Casimir inequalities for the spin-1 Heisenberg comb with two-spin teeth

Each cell n ∈ ℤ has spins aₙ, bₙ and cₙ of length 1 (ħ = 1), and

H = Σₙ [2 aₙ·aₙ₊₁ + aₙ·bₙ + 3 bₙ·cₙ].

Bound the ground-state energy per cell, e, in exact rationals by adding angular momenta.

Bounds and percentage ranges are rounded outwards (lower ends down, upper ends up). The gap and percentages come from the printed bounds.

Averaged over n, let x = ⟨aₙ·aₙ₊₁⟩, y = ⟨aₙ·bₙ⟩ and z = ⟨bₙ·cₙ⟩, so that e = 2x + y + 3z. A block here is two groups of spins, with one coupling inside each and one between them. The pairs in a group of total length A add up to [A(A + 1) − Σs(s + 1)]/2, and groups of lengths A ≥ B have a scalar product in [−B(A + 1), AB]. A block's lowest level is a linear inequality on the means, and a linear program combines these.

Single bonds give x ≥ −2, y ≥ −2 and z ≥ −2, so e ≥ −4 − 2 − 6 = −12.

Blocks of three spins:
- a₂·(a₁ + a₃) ≥ −1×(2 + 1), so x ≥ −3/2 (the last optimum had −2).
- b₁·(a₁ + c₁) ≥ −1×(2 + 1), so y + z ≥ −3 (was −4).
Then e = 2x + (y + z) + 2z ≥ −3 − 3 − 4 = −10. An optimal point is x = −3/2, y = −1, z = −2. Such blocks of four, five or six gain nothing in x, y and z alone.

All two-group blocks of up to six among seven consecutive spins (ordered a₁, b₁, c₁, a₂, …), with 15 unknowns, stay at −10.

From above, take products of blocks in which two groups at full length are coupled to their least total spin. The projection theorem gives the moments, and a bond between blocks has their product. Periods of 1, 2 and 3 cells were searched.
- Single spins, repeated every two cells: point a₁, c₁, b₂ up and b₁, a₂, c₂ down. Then x = −1, y = −1 and z = −1, so e ≤ −6.
- Pairs, repeated every two cells: couple b₁ with c₁ to a singlet, so that ⟨b₁·c₁⟩ = −2; likewise b₂ with c₂; point a₁ up and a₂ down. Then x = −1, y = 0 and z = −2, so e ≤ −8.
- Up to five spins: nothing lower was found.

Numerically, locally translation-invariant density matrices on 7 spins certify e ≥ −9.291 (0.8 s for the best cluster tried), and a matrix-product state of bond dimension 32 certifies e ≤ −9.068 (2 s). The gap between the rational bounds −10 and −8 is 2.00, about 22% of |e| ≈ 9.068. By the numerical bounds, the rational lower bound's own error is 35 to 47% of that gap.

The matrix-product state has x = −1.3496, y = −0.5380 and z = −1.9439 (uncertified). Its excess over −10 is the sum of each inequality's slack times its multiplier:

inequality | slack | multiplier | product
x ≥ −3/2 | 0.1504 | 2 | 0.3008
y + z ≥ −3 | 0.5181 | 1 | 0.5181
z ≥ −2 | 0.0561 | 2 | 0.1122

These products, from the rounded means, add up to 0.9311.